Lehmann's bounds on three ¹A′ levels of BeLiHe⁷⁺ (isosceles triangle with apex angle 120°, R = 0.8 bohr)

Two electrons move in the continuum around fixed nuclei: Li and He are each a distance R from Be, at an angle of 120°, where R = 0.8. In atomic units Ĥ = h₁ + h₂ + 1/r₁₂, with h = −∇²/2 − 3/r_Li − 4/r_Be − 2/r_He. Energies omit the nuclear repulsion, 8/0.8 + 12/0.8 + 6/1.3856 ≈ 29.330. The point group is Cs, with Li at (0.64, 0, 0), Be at (−0.14, −0.19, 0) and He at (−0.69, 0.38, 0). In the sector ¹A′ (totally symmetric), the levels are E₀ ≤ E₁ ≤ …, with each multiplet counted once. Enclose the lowest few together.

Energy bounds are rounded outwards (lower ones and ρ down, upper ones up), and certified gaps are rounded up. Heights above E₀ and their percentages come from the printed bounds.

The states of h below −3.02 are counted by the eigenvalues above 1 of its Birman–Schwinger kernel. Expanding that in 1518 Sturmians, with a bound on the rest, shows that eigenvalue number 15 is at most 0.966, so there are only 14: 10×a′ + 4×a″. Gaussian orbitals |i⟩ approximate those, and 8×a′ + 3×a″ more allow for correlation. Bounds on their residuals prove h ≥ Σ eᵢ|i⟩⟨i| − 3.02(1 − P), where P projects on all 25. These are the main ones used below, with their radius about the centre of charge, their mean inverse distance from each kind of centre (which shows where they sit) and their e:

orbital | √⟨r²⟩ | ⟨1/r_Li⟩ | ⟨1/r_Be⟩ | ⟨1/r_He⟩ | e
1a′ | 0.474 | 1.47 | 3.82 | 1.25 | −14.470
2a′ | 0.768 | 3.01 | 1.60 | 0.95 | −9.985
3a′ | 0.891 | 0.94 | 1.58 | 2.20 | −7.933
4a′ | 1.1 | 1.02 | 1.33 | 1.04 | −6.060
5a′ | 1.3 | 1.09 | 0.97 | 0.95 | −4.928
6a′ | 1.2 | 1.03 | 1.04 | 0.96 | −4.653

Without repulsion a configuration has its bare energy, the sum of its e. A state with an electron outside P is only known to lie above −14.470 − 3.02 = −17.490, a ceiling on every bound from these orbitals. Bazley's projection restores part of the repulsion: by Cauchy–Schwarz, 1/r₁₂ is at least the operator that is (Q r₁₂ Q)⁻¹ on a set Q of configurations and 0 elsewhere, so that replacement lowers every level.

Alone in Q, a configuration is lifted by 1/⟨r₁₂⟩, which is less than its true ⟨1/r₁₂⟩, while the others stay at their bare energies. The lowest few are:

sector | configuration | bare | ⟨r₁₂⟩ | bare + 1/⟨r₁₂⟩ | ⟨1/r₁₂⟩
¹A′ | (1a′)² | −14.470 − 14.470 = −28.940 | 0.5695 | −27.18 | 2.39
¹A′ | 1a′ 2a′ | −14.470 − 9.985 = −24.455 | 0.7713 | −23.16 | 1.74
¹A′ | 1a′ 3a′ | −14.470 − 7.933 = −22.403 | 0.8944 | −21.28 | 1.53
¹A′ | 1a′ 4a′ | −14.470 − 6.060 = −20.530 | 1.037 | −19.57 | 1.32
¹A′ | (2a′)² | −9.985 − 9.985 = −19.970 | 0.7955 | −18.71 | 1.83
¹A′ | 1a′ 5a′ | −14.470 − 4.928 = −19.398 | 1.268 | −18.61 | 0.978
¹A′ | 1a′ 6a′ | −14.470 − 4.653 = −19.123 | 1.226 | −18.31 | 1.05

That projection supplies a ρ ≤ Eₙ. Take the lowest n Ritz functions ψ of K correlated Gaussians, with upper bounds λ and residuals r = (Ĥ − λ)ψ. If their matrix of (Ĥ − x)(Ĥ − ρ) has k negative eigenvalues, then at least k levels lie between x and ρ, so Eₙ₋ₖ > x. That is Lehmann's bound. Even with half its kinetic energy, h is certified to stay above −24. So with T the electrons' kinetic energy and any s > 0, Ĥ + c ≥ (T + s)/2 for c = 48 + s/2. Dividing the product by Ĥ + c gives a weighted bound, in which (ρ + c)μ takes the place of ‖r‖² when x is near λ, for a certified μ ≥ 2⟨r|(T + s)⁻¹|r⟩. For comparison, "one by one" estimates the gap from applying that to single functions from the top down, each taking as its ρ the better of the result for the level above and Bazley's bound on it.

¹A′ has 18·19/2 (a′⊗a′) + 7·8/2 (a″⊗a″) = 199 configurations. With Q made from the lowest orbitals:

orbitals | size of Q | E₀ ≥ | E₁ ≥ | E₂ ≥ | E₃ ≥
1 | 1 | −27.185 | −24.455 | −22.403 | −20.530
2 | 3 | −27.135 | −23.093 | −22.403 | −20.530
3 | 6 | −27.088 | −23.090 | −21.222 | −20.530
4 | 7 | −27.081 | −23.090 | −21.221 | −20.530
6 | 16 | −27.045 | −23.078 | −21.214 | −19.527
9 | 31 | −27.036 | −23.029 | −21.208 | −19.519
14 | 65 | −27.015 | −23.027 | −21.161 | −19.473
19 | 120 | −26.993 | −22.981 | −21.142 | −19.463
25 | 199 | −26.864 | −22.889 | −21.030 | −19.368

Take n = 3, ρ = −19.368, s = 10 and c = 53. In brackets is each Ritz value's gap to its weighted lower bound, with both rounded outwards:

K | λ₀ | λ₁ | λ₂ | seconds
12 | −26.535 (3.076) | −22.467 (5.879) | −20.594 (6.623) | 0.7
24 | −26.644 (0.482) | −22.695 (1.850) | −20.816 (3.406) | 1.5
48 | −26.680 (0.119) | −22.754 (0.437) | −20.903 (1.099) | 3.8
96 | −26.688 (0.020) | −22.771 (0.062) | −20.924 (0.207) | 10
192 | −26.6902 (0.0028) | −22.7740 (0.0099) | −20.928 (0.033) | 31
384 | −26.69048 (0.00038) | −22.7744 (0.0014) | −20.9286 (0.0044) | 100

At K = 384, the certified gaps compare with the estimates from the matrix's diagonal alone:

level | ‖r‖²/(ρ − λ) | unweighted gap | μ(ρ + c)/(ρ − λ) | weighted gap | one by one
E₀ | 2.13/7.32248 ≈ 0.29 | 0.30 | 7.88×10⁻⁵·33.632/7.32248 ≈ 0.00036 | 0.00038 | 0.00061
E₁ | 2.34/3.4064 ≈ 0.69 | 0.69 | 0.000141·33.632/3.4064 ≈ 0.0014 | 0.0014 | 0.0025
E₂ | 2.75/1.5606 ≈ 1.8 | 1.8 | 0.000200·33.632/1.5606 ≈ 0.0043 | 0.0044 | 0.0043

level | leading configurations (uncertified) | best enclosure | height above E₀
E₀ | (1a′)² 98% | [−26.69086, −26.69048] | —
E₁ | 1a′ 2a′ 97% | [−22.7758, −22.7744] | [3.91468, 3.91646] (±0.023%)
E₂ | 1a′ 3a′ 97% | [−20.9330, −20.9286] | [5.75748, 5.76226] (±0.041%)